Bounds on the magnetization curve of the spin-3/2 Heisenberg antiferromagnet on the hyperkagome lattice

Spins 3/2 sit on the infinite hyperkagome lattice (corner-sharing triangles in three dimensions). Its 3D cell has six sites (A1 to A6), and A4(0,1,0) is A4 shifted by (0,1,0) cells. Each cell's twelve bonds are equivalent, with J = 1: A1–A2, A1–A3, A1–A4, A1–A5, A2–A4(0,1,0), A2–A5, A2–A6(1,1,0), A3–A4, A3–A5(0,0,1), A3–A6, A4–A6(1,0,0), A5–A6(0,0,−1).
H = Σ J Sᵢ·Sⱼ − h Σ Sᶻᵢ counts each bond once, with ħ = 1. Bound the ground-state energy per site e at every h ≥ 0, and the field h* at which all spins become polarized.

Decimal bounds and ranges are rounded outwards (lower ends down, upper ends up). Gaps come from the rounded bounds.

Let c be the mean of ⟨S·S⟩ over the bonds, and m that of ⟨Sᶻ⟩. Then e = 2c − hm. A piece with total spin T has Tᶻ ≤ T, so any rising line under its levels, plotted against T, is an operator inequality in Tᶻ. Averaged over the piece's symmetry copies, it holds for these means in any state. S₁, S₂, … are a piece's spins as listed, and a sum of spins shares its letter with its quantum number.

The bond A1–A2 has levels −15/4, −11/4, −3/4, 9/4 at T = 0, 1, 2, 3, so c ≥ max[−15/4, 2m − 15/4, 4m − 19/4, 6m − 27/4].
(a) On the triangle {A1, A2, A5}, T = S₁+S₂+S₃ gives S₁·S₂ + S₁·S₃ + S₂·S₃ = (1/2)T(T+1) − 45/8. Its lowest level for each T is −21/4, −15/4, −5/4, 9/4, 27/4 at T = 1/2, 3/2, 5/2, 7/2, 9/2, and Tᶻ averages to 3m. So
  3c ≥ max[−21/4, (9/2)m − 6, (15/2)m − 15/2, (21/2)m − 10, (27/2)m − 27/2].

Minimizing e under these, with c ≤ 9/4 and |m| ≤ 3/2, gives a broken line:
h | optimal c | optimal m | e ≥
0 to 3 | −7/4 | 1/6 | −7/2 − (1/6)h
3 to 5 | −5/4 | 1/2 | −5/2 − (1/2)h
5 to 7 | −5/12 | 5/6 | −5/6 − (5/6)h
7 to 9 | 3/4 | 7/6 | 3/2 − (7/6)h
above 9 | 9/4 | 3/2 | 9/2 − (3/2)h
As e is concave in h, and its slope is at least −3/2, only the corners need proof, each by a positive combination of the inequalities:
  h = 0: e = 2c ≥ −7/2
  h = 3: e = (2c − 3m) ≥ −4
  h = 5: e = (2c − 5m) ≥ −5
  h = 7: e = (2c − 7m) ≥ −20/3
  h = 9: e = (2c − 9m) ≥ −9

Trial states give upper bounds. In the cone state the spins have azimuth 0° at A1, 120° at A2, 120° at A3, 240° at A4, 240° at A5, 0° at A6 in every cell, and one polar angle θ. So e ≤ −(9/4) sin²θ + (9/2) cos²θ − (3/2)h cos θ, which is least at cos θ = (1/9)h, up to 1.
State 1 has all spins up: c = 9/4 and m = 3/2, so e ≤ 9/2 − (3/2)h.

The pieces are added one at a time below. Gaps are relative to 2.250, the size of the trial energy at h = 0. The last column is what the inequalities allow once e is at most the trial energy, before that is rounded.
h | e ≥ from bonds | with (a) | e ≤ | gap | m over its saturated value
0 | −7.500 | −3.500 | −2.250 (cone) | 56% | ≤ 0.37
2 | −7.500 | −3.834 | −2.583 (cone) | 56% | ≤ 0.54
4 | −7.500 | −4.500 | −3.583 (cone) | 41% | 0.01 to 0.69
6 | −8.500 | −5.834 | −5.250 (cone) | 26% | 0.27 to 0.84
8 | −9.500 | −7.834 | −7.583 (cone) | 11% | 0.61 to 0.95

Above h = 9 the lower bound equals the polarized state's energy, so h* ≤ 9. The cone is lower than that state up to h = 9. So h* = 9 exactly.